O(2) quantum rotors on the triangular lattice

Each site of the infinite triangular lattice has a unit vector n with 2 components, whose squared angular momentum L² has levels l². A site has 6 neighbours.
H = ½ Σ L_i² − 0.1 Σ_⟨ij⟩ n_i·n_j.
Bound the ground-state energy per site, e.

Bounds are rounded outwards (lower ones down, upper ones up). Gaps come from the printed bounds.

Write the coupling as −0.3n·γn, where the matrix γ has 1/6 on bonds. Then −1 ≤ γ ≤ 1, and dropping L² gives e ≥ −0.3. Next give each bond the share |γ_ij| of its ends' kinetic energy. Its ground state is rotation invariant, and there it is |γ_ij| times the pendulum L² − 0.6 cos θ, with cos θ = n_i·n_j, which is tridiagonal on the zonal harmonics C_l, since cos θ C_l = ½(C_(l+1) + C_|l−1|). Its off-diagonal entries are negative, so putting any positive numbers in place of the C_l bounds it by the least ratio of a row's value to its C_l. Successive ratios C_l/C_(l−1) = 0.264, 0.0724, 0.0339, 1, 1, … give at least −0.1585. The shares add up to ½ per site, so e ≥ −0.080.

Completing a square gives L_i² ≥ div F_i − F_i² for any tangent field F_i. For a matrix B = b(γ), let F_i be the part of (Bn)_i tangent to the sphere, and s = n_i·(Bn)_i. Then L_i² ≥ B_ii − s + s² − (Bn)_i², and s² − s ≥ −1/4. What is left of H is a quadratic form in unit vectors, which its extreme eigenvalue bounds, so
e ≥ ½ tr b − 1/8 − ½ max(b² + 0.6γ),
with the trace taken per site and the maximum over −1 ≤ γ ≤ 1. Closed walks give tr γ² = 6/6² = 1/6, tr γ³ = 12/6³ = 1/18, tr γ⁴ = 90/6⁴, tr γ⁵ = 360/6⁵ and tr γ⁶ = 2040/6⁶, while tr γ = 0.
b = 0.73 − 0.411γ has tr b = 0.73 and b² + 0.6γ = 0.5329 − 0.00006γ + 0.168921γ² ≤ 0.7019, so e ≥ −0.111.
b = 0.784 − 0.425γ − 0.216γ² has tr b = 0.748 and b² + 0.6γ = 0.614656 − 0.0664γ − 0.158063γ² + 0.1836γ³ + 0.046656γ⁴ ≤ 0.6206, so e ≥ −0.062.
b = 0.783 − 0.394γ − 0.174γ² − 0.098γ³ has tr b ≈ 0.74856 and b² + 0.6γ = 0.613089 − 0.017004γ − 0.117248γ² − 0.016356γ³ + 0.1075γ⁴ + 0.034104γ⁵ + 0.009604γ⁶ ≤ 0.6138, so e ≥ −0.058.
The spherical model's b = √(0.6 − 0.6γ) has tr b ≥ 0.7495 by Gauss quadrature, so e ≥ −0.051, which is the spin-wave energy less 1/8, but for rounding and the error of that quadrature.

From above, independent rotors with |ψ|² = exp(κ cos θ) have ⟨cos θ⟩ = m(κ) = I₁(κ)/I₀(κ) and energy (1/8)κm − 0.3m². At κ = 0.86, m = 0.3946 and e ≤ −0.004. Let h = 0.6γn. The Jastrow state |ψ|² = exp(½β Σ n·h) has, by parts, the energy ((1/8)β − ½)⟨n·h⟩. Take β = 1.7. Given the neighbours, n·h has the mean |h|m(β|h|). As m(x)/x falls, |h| ≤ 0.6, and ⟨h²⟩ ≥ 0.06 by Griffiths' inequality, ⟨n·h⟩ ≥ 0.1m(1.02) ≥ 0.04534, and e ≤ −0.013. If |ψ|² is the distribution of the directions of correlated Gaussian vectors, the bound is only −0.011.

The table collects the lower bounds, by the degree of b. Gaps to −0.013 are relative to the best trial state's |e|, 0.013.
method | e ≥ | gap | seconds
single bonds | −0.080 | 515% | –
degree 1 | −0.111 | 754% | 0.01
degree 2 | −0.062 | 377% | 0.009
degree 3 | −0.058 | 346% | 0.01
degree 5 | −0.053 | 308% | 0.02
degree 8 | −0.051 | 292% | 0.06
square root | −0.051 | 292% | 0.08
So −0.051 ≤ e ≤ −0.013. Second-order perturbation theory gives −(3 × 0.01)/2 ≈ −0.015, which isn't excluded. Spin waves give −0.3 + 1/2 × 0.750 ≈ 0.08, above a trial state.

With N components, the coupling scaled as N(N − 1), and the better lower bound's gap relative to the size of the upper bound:
N | factor | e ≥ (bonds) | e ≥ (square root) | e ≤ | state | gap
3 | 3 | −0.233 | −0.102 | −0.039 | Gaussian | 162%
5 | 10 | −0.756 | −0.260 | −0.152 | Gaussian | 71%
9 | 36 | −2.682 | −0.806 | −0.607 | Gaussian | 33%
16 | 120 | −8.85 | −2.50 | −2.13 | Gaussian | 17%
32 | 496 | −36.30 | −9.89 | −9.15 | Gaussian | 8.1%